Onsager's lower bound for Mc⁴⁺

The moscovium ion Mc⁴⁺ has 111 electrons and a fixed nucleus, with H = Σᵢ(−½∇ᵢ² − 115/rᵢ) + W (continuum, nonrelativistic, atomic units), where W sums 1/rᵢⱼ over 6105 pairs. Bound its lowest energy E by replacing W with a one-electron potential.

Bounds are rounded outwards (lower ones down, upper ones up). Gaps and percentages come from the printed numbers.

The Hartree–Fock determinant [Rn] 5f¹⁴ 6d¹⁰ 7s ²S gives E ≤ −43581. Its repulsion, 15906, is a spherical Hartree energy of 16526 less X = 620 for exchange and self-interaction. Dropping W leaves hydrogenic shells with 2, 8, 18, 32, 50 and 1 electrons, so E ≥ −115²(2/2 + 8/8 + 18/18 + 32/32 + 50/50 + 1/72) ≥ −66309.

Smear each electron into a unit cloud ∝ exp(−|x − xᵢ|²/s²). By Newton's theorem two clouds repel by at most 1/rᵢⱼ, and the 111 clouds minus any screening charge σ have positive Coulomb energy, a square that we drop. If σ is a sum of Gaussians with charges q and radii a,

W ≥ Σᵢu(rᵢ) − D,  u(r) = Σq erf(r/√(a² + s²))/r − 1/(√(2π)s),  D = ΣΣqq′/√(π(a² + a′²)).

The electrons are now independent, so E is at least the sum of the 111 lowest levels of −½∇² − 115/r + u, less D. One Gaussian, with q = 82.7, a = 0.19 and s = 0.048, makes u = 82.7 erf(r/√0.038404)/r − 1/(0.048√(2π)) and D = 82.7²/(0.19√(2π)) ≤ 14360.44. Sturm counts bound the levels from below, per electron: 1s² −6145.58, 2s² −1197.97, 2p⁶ −1194.41, 3s² −324.86, 3p⁶ −318.17, 3d¹⁰ −304.10, 4s² −99.33, 4p⁶ −92.99, 4d¹⁰ −79.26, 4f¹⁴ −55.29, 5s² −51.54, 5p⁶ −48.85, 5d¹⁰ −43.51, 5f¹⁴ −35.79, 6s² −34.15, 6p⁶ −32.82, 6d¹⁰ −30.22, 5g −29.31, so E ≥ −31705.63 − 14360.44 ≥ −46067.

Mean radii run from 0.013 to 2.5, so let each electron take, at each r, the allowed s that makes u largest. Each row refits the parameters (the first four rows start from the later ones), and its gap is measured from −43581.

Gaussians in σ | total charge | allowed widths | E ≥ | gap | gap/X | seconds
1 | 82.7 | 0.048 | −46067 | 2486 | 4.01 | 0.8
6 | 110.81 | 0.038 | −44983 | 1402 | 2.26 | 0.5
6 | 110.92 | 0.022, 0.083 | −44464 | 883 | 1.42 | 0.8
6 | 110.6 | 0.017, 0.045, 0.14 | −44322 | 741 | 1.20 | 0.9
1 | 81.4 | all | −45627 | 2046 | 3.30 | 0.5
2 | 100.2 | all | −44409 | 828 | 1.34 | 0.6
3 | 106.7 | all | −44219 | 638 | 1.03 | 1
4 | 108.8 | all | −44193 | 612 | 0.987 | 2
5 | 110.4 | all | −44187 | 606 | 0.977 | 2
6 | 111 | all | −44185 | 604 | 0.974 | 2

Of the first row's gap, more Gaussians alone remove 44%, free widths alone 18%, and both 76%.

With the single width 0.038, (q, a) = (0.71, 0.034), (3.7, 0.045), (12.5, 0.072), (33.1, 0.17), (37.4, 0.45), (23.4, 1.1) gives D ≤ 15757.69 and, per electron, the lower bounds 1s² −6035.72, 2s² −1122.27, 2p⁶ −1109.56, 3s² −308.00, 3p⁶ −296.41, 3d¹⁰ −270.25, 4s² −94.71, 4p⁶ −88.25, 4d¹⁰ −74.69, 4f¹⁴ −54.05, 5s² −31.86, 5p⁶ −28.91, 5d¹⁰ −23.15, 5f¹⁴ −15.47, 6s² −14.87, 6p⁶ −13.85, 6d¹⁰ −12.17, 7s −11.72, so E ≥ −29224.34 − 15757.69 ≥ −44983.

The last row's (q, a) = (1.5, 0.012), (4.8, 0.032), (13.3, 0.076), (31.3, 0.18), (37.4, 0.45), (22.7, 1.1) gives D ≤ 16443.60 (the unrounded sum of self-energies near 74.8, 287, 929, 2171, 1240, 187 and cross terms near 238, 293, 294, 141, 34.9, 874, 927, 449, 112, 2404, 1230, 309, 2725, 719, 806). At a few radii, with one term for each Gaussian and the smeared electron's self-energy last, adding the terms as rounded:

r | best s | u(r) | screened charge 115 − ru
0.01 | 0.0094 | 97 + 158 + 195 + 196 + 94 + 23 − 42 = 721 | 107.8
0.03 | 0.015 | 49 + 123 + 184 + 194 + 94 + 23 − 27 = 640 | 95.8
0.1 | 0.033 | 15.0 + 47.9 + 121.3 + 175.4 + 92.0 + 23.2 − 12.1 = 462.7 | 68.7
0.3 | 0.080 | 5.0 + 16.0 + 44.3 + 101.1 + 80.6 + 22.7 − 5.0 = 264.7 | 35.6
1 | 0.29 | 1.50 + 4.80 + 13.30 + 31.30 + 37.09 + 17.85 − 1.38 = 104.46 | 10.5
3 | 1.1 | 0.50 + 1.60 + 4.43 + 10.43 + 12.46 + 7.52 − 0.36 = 36.58 | 5.3

Its lowest levels, beside those of the bare nucleus:

subshell | electrons | −115²/2n² | level ≥ | running sum
1s | 2 | −6613 | −5906.22 | −11812.44
2s | 2 | −1653 | −1080.30 | −13973.04
2p | 6 | −1653 | −1055.00 | −20303.04
3s | 2 | −735 | −297.82 | −20898.68
3p | 6 | −735 | −284.35 | −22604.78
3d | 10 | −735 | −258.50 | −25189.78
4s | 2 | −413 | −87.87 | −25365.52
4p | 6 | −413 | −81.06 | −25851.88
4d | 10 | −413 | −68.05 | −26532.38
4f | 14 | −413 | −49.65 | −27227.48
5s | 2 | −265 | −24.21 | −27275.90
5p | 6 | −265 | −21.13 | −27402.68
5d | 10 | −265 | −15.43 | −27556.98
5f | 14 | −265 | −7.95 | −27668.28
6s | 2 | −184 | −6.02 | −27680.32
6p | 6 | −184 | −4.88 | −27709.60
6d | 10 | −184 | −2.98 | −27739.40
7s | 1 | −135 | −1.86 | −27741.26

So E ≥ −27741.26 − 16443.60 ≥ −44185, and the gap of 604 is 1.4% of the upper bound's size and 3.8% of the repulsion. Deleting each Gaussian in turn, without refitting, costs 73, 381, 1564, 3839, 1962 and 223.

Evaluating each step in the determinant splits the gap (uncertified):

source | first row | last row
smearing | 900 | 261
square: clouds about their mean | 541 | 337
square: that mean minus σ | 892 | 2
the rest: orbital relaxation, mesh and rounding | 153 | 4

The hole energy, u minus the potential of σ, stands in for exchange. Per electron:

orbital | ⟨r⟩ | s there | exchange | hole energy | ratio
1s | 0.013 | 0.010 | −40.8 | −62.4 | 1.5
2s | 0.054 | 0.022 | −17.4 | −30.1 | 1.7
2p | 0.046 | 0.020 | −17.4 | −33.4 | 1.9
3s | 0.13 | 0.040 | −9.29 | −16.7 | 1.8
3p | 0.13 | 0.040 | −9.17 | −17.6 | 1.9
3d | 0.11 | 0.035 | −9.07 | −18.7 | 2.1
4s | 0.27 | 0.073 | −5.14 | −9.44 | 1.8
4p | 0.27 | 0.073 | −4.99 | −9.66 | 1.9
4d | 0.26 | 0.070 | −4.75 | −9.85 | 2.1
4f | 0.24 | 0.065 | −4.41 | −10.0 | 2.3
5s | 0.53 | 0.14 | −2.77 | −5.10 | 1.8
5p | 0.54 | 0.14 | −2.62 | −5.05 | 1.9
5d | 0.57 | 0.15 | −2.32 | −4.83 | 2.1
5f | 0.63 | 0.17 | −1.79 | −4.30 | 2.4
6s | 1.1 | 0.32 | −1.14 | −2.28 | 2.0
6p | 1.2 | 0.36 | −1.01 | −2.12 | 2.1
6d | 1.4 | 0.43 | −0.727 | −1.74 | 2.4
7s | 2.5 | 0.90 | −0.279 | −0.800 | 2.9

Summed over the determinant's electrons, hole energies overshoot exchange by 43, 121, 162, 166, 79, 19 and 0.52 in shells n = 1, 2, 3, 4, 5, 6 and 7. The gap is 375 times the 7s orbital's binding energy, 1.61, far too coarse for ionization energies.